Bounds on the magnetization of the extended Hubbard model on the ladder with unequal legs at n = 1

Spin-½ electrons move on an infinite one-dimensional lattice with sites A and B in each cell. Each cell's bonds, with the far end's cell offset in brackets, are of three types:
  α (one leg): A–A(1), with t = 1, V = 1.5
  β (the other leg): B–B(1), with t = 0.7, V = 1.05
  γ (rungs): A–B, with t = 0.5, V = 0.75
Each site has three bonds.

  H = Σ_bonds [−t T_ij + V q_i q_j] + Σ_sites (U/2) q_i²,

with T_ij = Σ_σ (c†_iσ c_jσ + h.c.) and q_i = n_i − 1. Here U = 5. There is n = 1 electron per site. Let m be twice the total Sᶻ per site, and e(m) the lowest energy per site at that m. How large can m be in a ground state, with and without a field term −b m?

Bounds are rounded outwards (lower ones down, upper ones up), and the lines' intercepts down. Percentages come from the printed numbers, and the percentage of saturation is rounded up.

Lower bounds come from Anderson's argument. In a symmetry-averaged state equivalent terms have equal means, so one cell of H − 2bSᶻ has the same mean as any cluster operator h with the same total coefficient for each type of term. That mean is at least the lowest level of h over all particle numbers. The coefficients are optimized on the sites A0 B0 A1 B1, and then on A0 B0 A1 B1 A2 B2 A3, there with T_ij and S_i·S_j allowed on further pairs (S_i the spin at i), in 5 s a point. Sites are named by position, so B1 is site B of cell 1. Upper bounds are from matrix-product states of bond dimension up to 56. The gap between the two is given relative to the energy 0.483 that the lowest trial state gains over uncorrelated sites, filled at random so as to minimize just the on-site terms. These have energy 0.

At m = 1/4, with sites numbered from 1 as listed, the coefficients on four sites, at b = 0.806, round to
  h = −T_13 − 0.7 T_24 − 0.5(T_12 + T_34)/2 + 2.5(q_1² + q_3²)/2 + 2.5(q_2² + q_4²)/2 + 1.5 q_1 q_3 + 1.05 q_2 q_4 + 0.75(q_1 q_2 + q_3 q_4)/2 − 1.612(Sᶻ_1 + Sᶻ_3)/2 − 1.612(Sᶻ_2 + Sᶻ_4)/2.
With 0, 1, 2, … electrons the lowest levels are about 8.30, 3.70, 0.17, −1.54, −2.428, −1.54, 0.17, 3.70, 8.30. The proved minimum gives e ≥ [−2.4282 + 0.806 × 0.5]/2 ≥ −1.013.

At m = 3/4, the coefficients on four sites, at b = 1.62, round to
  h = −T_13 − 0.7 T_24 − 0.5(T_12 + T_34)/2 + 2.5(q_1² + q_3²)/2 + 2.5(q_2² + q_4²)/2 + 1.5 q_1 q_3 + 1.05 q_2 q_4 + 0.75(q_1 q_2 + q_3 q_4)/2 − 3.24(Sᶻ_1 + Sᶻ_3)/2 − 3.24(Sᶻ_2 + Sᶻ_4)/2.
The levels are about 8.30, 3.29, −0.64, −2.32, −3.242, −2.32, −0.64, 3.29, 8.30. The proved minimum gives e ≥ [−3.2420 + 1.62 × 1.5]/2 = −0.406.

The table's other lower bounds, including all those on 7 sites, come from separate certificates that are not shown. Unless stated otherwise, what follows uses the better lower bound in each row. Full polarization is m = 1. Each certificate holds at every m, as a line of slope b below e(m).
m | lower bound, 4 sites | lower bound, 7 sites | upper bound | gap | the better bound's line
0 | −1.215 | −0.588 | −0.483 | 22% | −0.588
1/4 | −1.013 | −0.547 | −0.447 | 21% | −0.658 + 0.442m
1/3 | −0.946 | −0.507 | −0.423 | 17% | −0.674 + 0.499m
1/2 | −0.811 | −0.422 | −0.363 | 12% | −0.685 + 0.526m
2/3 | −0.541 | −0.322 | −0.283 | 8.1% | −0.794 + 0.708m
3/4 | −0.406 | −0.258 | −0.224 | 7.0% | −1.03 + 1.029m
The fully polarized state is a single product state, with e(1) = 0 exactly.

Without a field, no line may lie above a trial energy at the ground state's m. Here the state with m = 0 reaches −0.483, so m ≤ (−0.483 + 0.674)/0.499 ≤ 0.39. That is 39% of saturation at most. By convexity and spin reversal e(0) is the minimum, so full polarization costs at least 0.000 + 0.483 = 0.483 and at most 0.000 + 0.588 = 0.588 per site. To beat the state with m = 3/4, saturation needs b ≥ (0.000 + 0.224)/0.25 ≥ 0.896.

In a field, m minimizes e − bm. A line a + sm and a trial value Φ of e − bm then require a + (s − b)m ≤ Φ.
  At b = 0.2 the state with m = 1/4 reaches −0.497, so m ≤ (−0.497 + 0.685)/(0.526 − 0.2) ≤ 0.58.
  At b = 0.4 the state with m = 1/2 reaches −0.563, so m ≤ (−0.563 + 1.030)/(1.029 − 0.4) ≤ 0.75.
  At b = 0.6 the state with m = 2/3 reaches −0.683, so m ≥ (−0.683 + 0.588)/(0 − 0.6) ≥ 0.15 and m ≤ (−0.683 + 1.030)/(1.029 − 0.6) ≤ 0.81.
  At b = 0.8 the state with m = 3/4 reaches −0.824, so m ≥ (−0.824 + 0.685)/(0.526 − 0.8) ≥ 0.50 and m ≤ (−0.824 + 1.030)/(1.029 − 0.8) ≤ 0.90.

Convexity also brackets the field that holds a given m between chords (lower limits under 0.01 are left out):
  m = 1/4: b ≤ (−0.283 + 0.547)/(5/12) ≤ 0.64
  m = 1/3: b ≤ (−0.283 + 0.507)/(1/3) ≤ 0.68
  m = 1/2: b ≥ (−0.422 + 0.483)/0.5 ≥ 0.12 and b ≤ (−0.224 + 0.422)/0.25 ≤ 0.80
  m = 2/3: b ≥ (−0.322 + 0.423)/(1/3) ≥ 0.30 and b ≤ (0.000 + 0.322)/(1/3) ≤ 0.97
  m = 3/4: b ≥ (−0.258 + 0.363)/0.25 ≥ 0.42 and b ≤ (0.000 + 0.258)/0.25 ≤ 1.04